A quantum dot of 17 unit cubes in three layers

Layer 1:
A · ·
B · ·
C · ·

Layer 2:
D E F
G H I
J K L

Layer 3:
· M ·
N O ·
P Q ·

Layers are stacked along z, with x to the right and y up the page. Bound the lowest eigenvalue λ of the continuum −∇² in the union of A to Q, with ψ = 0 on its surface. Then bound the probabilities of some well-occupied cubes.

Bounds, including those on probabilities, are rounded outwards (lower ones down, upper ones up). Gaps and the probabilities' ranges come from the printed bounds.

Enlarging the dot lowers λ, so the enclosing 3×3×3 box gives λ ≥ π²(1/9 + 1/9 + 1/9) ≥ 3.289. The ball of the same volume 17, with a radius just under 1.5951, lies lower too (Faber–Krahn), so λ ≥ π²/1.5951² ≥ 3.879. Along a wall-to-wall chord of length ℓ, the kinetic energy is at least π²/ℓ² per unit probability. Summed over the axis-parallel chords through a point, 1/ℓ² is 1/9 + 1/9 + 1/9 = 1/3 in G and J; 1/9 + 1/9 + 1/4 = 17/36 in D, E, H and K; 1/9 + 1/4 + 1/4 = 11/18 in N, O, P and Q; 1/9 + 1/9 + 1 = 11/9 in B, C, F, I and L; 1/9 + 1/4 + 1 = 49/36 in A and M. So λ ≥ π²/3 ≥ 3.289.

A plane section, which costs at least its own lowest level (certified separately), can replace two of the chords. Each cube then pays for its section and for the chord normal to it.

normal | sections and their lower bounds | a cheapest cube | λ ≥
x | ABCDGJNP 2.72; EHKMOQ 3.56; FIL 10.96 | D: 2.72 + π²/9 | 3.81
y | BGHINO, CJKLPQ 4.47; ADEFM 7.68 | B: 4.47 + π²/9 | 5.56
z | DEFGHIJKL 2.19; MNOPQ 4.69; ABC 10.96 | G: 2.19 + π²/9 | 3.28

The inscribed 2×2×2 box GHJKNOPQ gives λ ≤ 3π²/4 ≤ 7.403. A better trial state mixes the normalized ground states of four boxes, each extended by zero: u₁ on GHJKNOPQ (2×2×2, level 7.403), u₂ on DEFGHIJKL (3×3×1, level 12.07), u₃ on ABCDGJ (1×3×2, level 13.44) and u₄ on EHKMOQ (1×3×2, level 13.44). Where they overlap, (∫uᵢuⱼ, ∫∇uᵢ·∇uⱼ) is (0.394, 1.84) for u₁u₂; (0.154, 0.170) for u₁u₃; (0.486, 2.94) for u₁u₄; (0.214, 1.01) for u₂u₃; (0.429, 2.01) for u₂u₄. These are rounded to the safe side, and ψ = 10u₁ + 2u₂ + 2u₃ + u₄ has ∫ψ² ≥ 144.068 and ∫|∇ψ|² ≤ 1011.1, so λ ≤ 7.019.

Hersch's method gives each shared face its own number p, and adds p∫ψ² over that face to the energy on one side and −p∫ψ² on the other, which changes nothing in total. Each cube then separates into intervals with these Robin coefficients at their ends (∞ at walls), and λ is at least the lowest cube's level. The table gives each interval's two coefficients and its ground state, with rounded constants and coordinates measured within the cube, and adds up the exact levels, each rounded down.

cube | x ends: ground state | y | z | level ≥
A | (∞, ∞): sin(πx) | (−0.6, ∞): sin(1.05(1−y)) | (∞, −2.3): sinh(2.25z) | 9.86 + 1.10 − 5.06 = 5.90
B | (∞, ∞): sin(πx) | (0.4, 0.6): cos(0.956y − 0.40) | (∞, −2.2): sinh(2.14z) | 9.86 + 0.91 − 4.58 = 6.19
C | (∞, ∞): sin(πx) | (∞, −0.4): sin(1.26y) | (∞, −2.4): sinh(2.36z) | 9.86 + 1.59 − 5.56 = 5.89
D | (∞, −0.3): sin(1.35x) | (−1.4, ∞): sinh(1.14(1−y)) | (2.3, ∞): sin(2.35(1−z)) | 1.82 − 1.31 + 5.50 = 6.01
E | (0.3, 2.1): sin(1.26(1−x) + 0.54) | (−1.1, ∞): sinh(0.553(1−y)) | (∞, 1.4): sin(2.15z) | 1.59 − 0.31 + 4.61 = 5.89
F | (−2.1, ∞): sinh(2.03(1−x)) | (−0.9, ∞): sin(0.542(1−y)) | (∞, ∞): sin(πz) | −4.12 + 0.29 + 9.86 = 6.03
G | (∞, 0.2): sin(1.69x) | (0.3, 1.4): cos(1.14y − 0.26) | (2.2, 0.4): sin(1.32z + 0.54) | 2.85 + 1.30 + 1.75 = 5.90
H | (−0.2, 2.3): sin(0.969(1−x) + 0.40) | (0.4, 1.1): cos(1.12y − 0.34) | (∞, 0.7): sin(1.92z) | 0.93 + 1.25 + 3.68 = 5.86
I | (−2.3, ∞): sinh(2.25(1−x)) | (0.4, 0.9): cos(1.06y − 0.36) | (∞, ∞): sin(πz) | −5.06 + 1.12 + 9.86 = 5.92
J | (∞, 0.1): sin(1.63x) | (∞, −0.3): sin(1.35y) | (2.4, 0.1): sin(1.19z + 0.46) | 2.66 + 1.82 + 1.42 = 5.90
K | (−0.1, 2.4): sin(1.06(1−x) + 0.42) | (∞, −0.4): sin(1.26y) | (∞, 0.4): sin(1.79z) | 1.12 + 1.59 + 3.20 = 5.91
L | (−2.4, ∞): sinh(2.36(1−x)) | (∞, −0.4): sin(1.26y) | (∞, ∞): sin(πz) | −5.56 + 1.59 + 9.86 = 5.89
M | (∞, ∞): sin(πx) | (−1.7, ∞): sinh(1.55(1−y)) | (−1.4, ∞): sinh(1.14(1−z)) | 9.86 − 2.42 − 1.31 = 6.13
N | (∞, −0.6): sin(1.05x) | (0.4, ∞): sin(1.79(1−y)) | (−0.4, ∞): sin(1.26(1−z)) | 1.10 + 3.20 + 1.59 = 5.89
O | (0.6, ∞): sin(1.88(1−x)) | (0.4, 1.7): cos(1.25y − 0.31) | (−0.7, ∞): sin(0.921(1−z)) | 3.53 + 1.55 + 0.84 = 5.92
P | (∞, −0.2): sin(1.43x) | (∞, −0.4): sin(1.26y) | (−0.1, ∞): sin(1.50(1−z)) | 2.05 + 1.59 + 2.26 = 5.90
Q | (0.2, ∞): sin(1.69(1−x)) | (∞, −0.4): sin(1.26y) | (−0.4, ∞): sin(1.26(1−z)) | 2.85 + 1.59 + 1.59 = 6.03

Hence λ ≥ 5.86, set by H, which beats the planes' 5.56. Subdividing tightens this. Each row below uses the optimal p on its grid for the lower bound, and Rayleigh–Ritz with piecewise triquadratic functions for the upper one. Graded parts grow as 1:3:5 from both ends.

parts per side | numbers p | functions | lower | upper | gap/upper | time
1 | 27 | 57 | 5.93 | 6.54 | 9.3% | 8 ms
2 equal | 312 | 739 | 6.09 | 6.43 | 5.3% | 40 ms
4 equal | 2880 | 7239 | 6.23 | 6.40 | 2.7% | 0.6 s
4 graded | 2880 | 7239 | 6.27 | 6.39 | 1.9% | 0.6 s
6 graded | 10152 | 26027 | 6.323 | 6.380 | 0.89% | 7.5 s

Add a potential ±v where the ground state has probability P. As a trial state it gives λ(±v) ≤ λ ± vP, so with λ ≤ 6.380, Hersch's lower bounds on λ(+v) and λ(−v) confine P.

place | v | λ(+v) ≥ | λ(−v) ≥ | proved range of P | best trial state
H | 2 | 6.638 | 5.808 | 12.9% to 28.6% | 20.2%
G | 2 | 6.566 | 5.889 | 9.3% to 24.6% | 16.4%
O | 5 | 6.743 | 5.394 | 7.2% to 19.8% | 12.3%